Weighted clusters for the spin-1 Heisenberg model on the diamond lattice

Spins 1 sit on the infinite diamond lattice. Its 3D cell has two sites (A1, A2), and A2(1,0,0) is A2 shifted by (1,0,0) cells. Each cell's four bonds are equivalent, with J = 1: A1–A2, A1–A2(1,0,0), A1–A2(0,1,0), A1–A2(0,0,−1).
H = Σ J Sᵢ·Sⱼ counts each bond once, with ħ = 1. Bound the ground-state energy per site, e.

Bounds are rounded outwards (lower ones down, upper ones up), and a tiny safety margin can shift even round values. Gaps and percentages come from the printed numbers.

Let c be the mean of ⟨S·S⟩ over the bonds. Then e = 2c. Adding angular momenta shows 4c ≥ −5 on a four-arm star (A1, A2, A2(1,0,0), A2(0,1,0), A2(0,0,−1)). Multiplying by 0.5 gives e ≥ −2.5000.

Any state bounds e from above. These repeat a unit along the given cell vectors, perhaps with commuting or disjoint gates on top, so that interval arithmetic can evaluate them on the infinite lattice.
optimized unit | repeated by | e ≤
two unentangled spins | (1,0,0) (0,1,0) (0,0,1) | −2 + 10⁻⁶
two spins with 4 commuting gates exp(−iθSᶻSᶻ), one a bond, in local axes | (1,0,0) (0,1,0) (0,0,1) | −2.2649
one 10-site cluster | (1,0,0) (1,−1,1) (0,2,3) | −2.1599
one 10-site cluster joined by two 3-site and two 2-site gates | (1,0,2) (1,−1,−1) (0,2,1) | −2.2496

For Anderson's cluster bound, spread one cell's total coupling, 4 for c, over the matching terms in a cluster, to make an operator W. Averaged over its symmetry copies, ⟨W⟩ = 2e in the ground state, so e ≥ λ/2 for its lowest eigenvalue λ. The weights can be tuned, and other terms added with weights that cancel over equivalent places, since neither changes that average. These are five of 12 clusters tried with tuned weights, each the best trade-off of bound and simplicity in its size range, except IV, picked as a weaker contrast:
I, A1 with its four neighbours: A1, A2, A2(1,0,0), A2(0,1,0), A2(0,0,−1)
II, a hexagon: A1, A2, A1(−1,0,0), A2(−1,1,0), A1(−1,1,0), A2(0,1,0)
III, a bond with its six neighbours: A1, A2, A1(−1,0,0), A1(0,−1,0), A1(0,0,1), A2(1,0,0), A2(0,1,0), A2(0,0,−1)
IV, a hexagon with two of its twelve neighbours: A1, A2, A1(−1,0,0), A2(−1,1,0), A1(−1,1,0), A2(0,1,0), A1(0,1,1), A1(−1,1,1)
V, A1 with three of its four neighbours and six further sites: A1, A2(1,0,0), A2(0,1,0), A2(0,0,−1), A1(1,0,0), A1(0,1,0), A1(0,0,−1), A2(1,1,0), A2(1,0,−1), A2(0,1,−1)

The table has certified lower bounds on e, with the number of free weights in brackets. The gap is from a row's best bound to the best trial state's energy, relative to that energy's magnitude, 2.2649.
cluster | sites | bonds | equal weights | tuned weights | added pair terms | added four-site terms | gap | seconds
I | 5 | 4 | −2.5001 | none free | none free | none free | 10% | <0.1
II | 6 | 6 | −2.8725 | none free | none free | none free | 27% | <0.1
III | 8 | 7 | −2.5302 | −2.5001 (1) | −2.5001 (4) | −2.5001 (6) | 10% | 0.3
IV | 8 | 8 | −2.6495 | −2.6112 (3) | −2.5231 (24) | −2.5183 (101) | 11% | 10
V | 10 | 12 | −2.5689 | none free | −2.5174 (2) | not run | 11% | 5
The 5 sites of I beat the 6 of II by 0.3724.

Number the sites of I from 1 to 5. Equal weights put 1 for c on 1–2, 1–3, 1–4, 1–5. For total Sᶻ = 1, 2, 3, 4, 5, W's lowest levels are −5.0000, −5.0000, −5.0000, −1.0000, 4.0000, and no other sector goes below the least of them. Interval Cholesky factorization proves W ≥ −5.0001, so e ≥ −2.5001.

No cluster here improves on the −2.5000 worked out above. So −2.5000 ≤ e ≤ −2.2649, which is 0.2649 to 0.5000 below the unentangled state's −2. Quantum Monte Carlo on 1024 sites at temperature 1/20 gives an uncertified −2.3037 ± 0.0006, 83% of the way from the lower bound to the upper.